Ground state of 4 logarithmic charges on the half-line x > −1 beside 2 fixed charges

4 classical unit charges move on the half-line x > −1, with the pair energy −ln|x − x′|. Each also has the energy U(x) = x − 5 ln|x + 1| − 2 ln|x|, from a uniform field, a charge 5 fixed at −1 and a charge 2 fixed at 0. Find the lowest energy E₀, and how many charges lie on each side of 0.

Bounds, including the cost of any other n, are rounded outwards (lower ones down, upper ones up). Gaps come from the printed bounds.

With the order fixed, and the number n of charges left of 0, every term is convex, so the energy lies above its tangent plane and a stationary point is that sector's minimum. Following Stieltjes, let y = Π(x − x_i). The force on x_i from the other mobile charges is y″/(2y′), and must equal U′ = 1 − 5/(x + 1) − 2/x. So (x² + x)y″ + (−2x² + 12x + 4)y′ vanishes at all 4 zeros of y, and is a multiple of y. The leading power fixes the factor as −8x + λ, with λ still free.

Moving −8xy to the left leaves a tridiagonal eigenvalue problem for λ:
1 ↦ 8x
x ↦ 6x² + 12x + 4
x² ↦ 4x³ + 26x² + 10x
x³ ↦ 2x⁴ + 42x³ + 18x²
x⁴ ↦ 60x⁴ + 28x³
The leading minors of λ minus this matrix, by the three-term recursion, are
λ
λ² − 12λ − 32
λ³ − 38λ² + 220λ + 832
λ⁴ − 80λ³ + 1744λ² − 7544λ − 32640
λ⁵ − 140λ⁴ + 6488λ³ − 110056λ² + 407680λ + 1911808

The last has 5 real roots. Each gives a y with a different n, as isolating its zeros in interval arithmetic shows, so every sector is covered. Σx and E use the unrounded zeros.
λ | Σx | zeros | n | E, at least
−2.589 | 31.294 | 3.463, 5.904, 8.915, 13.012 | 0 | −35.376746
10.487 | 24.757 | −0.33, 4.873, 8.025, 12.188 | 1 | −26.9696
25.819 | 17.091 | −0.471, −0.219, 6.713, 11.067 | 2 | −14.1001
43.327 | 8.336 | −0.568, −0.347, −0.159, 9.411 | 3 | 3.4958
62.956 | −1.478 | −0.64, −0.447, −0.269, −0.122 | 4 | 26.2075
Each sector attains its E, so −35.376746 ≤ E₀ ≤ −35.376745, with n = 0. Any other n costs at least 8.4 more. For n = 0, y ≈ x⁴ − 31.29x³ + 341.8x² − 1535x + 2372.

Cluster bounds, for comparison. Averaging over all subsets of m charges, E is 12/(m(m − 1)) times the mean energy of a subset in the weaker field tU, with t = (m − 1)/3. The same equation gives a subset's minimum. The last column is the gap per pair, relative to the unit coupling.
m | t | best positions | minimum | factor | lower bound | gap
2 | 1/3 | 4.258, 11.388 | −6.29735 | 6 | −37.785 | 40%
3 | 2/3 | 3.734, 7.315, 12.421 | −18.08912 | 2 | −36.179 | 13%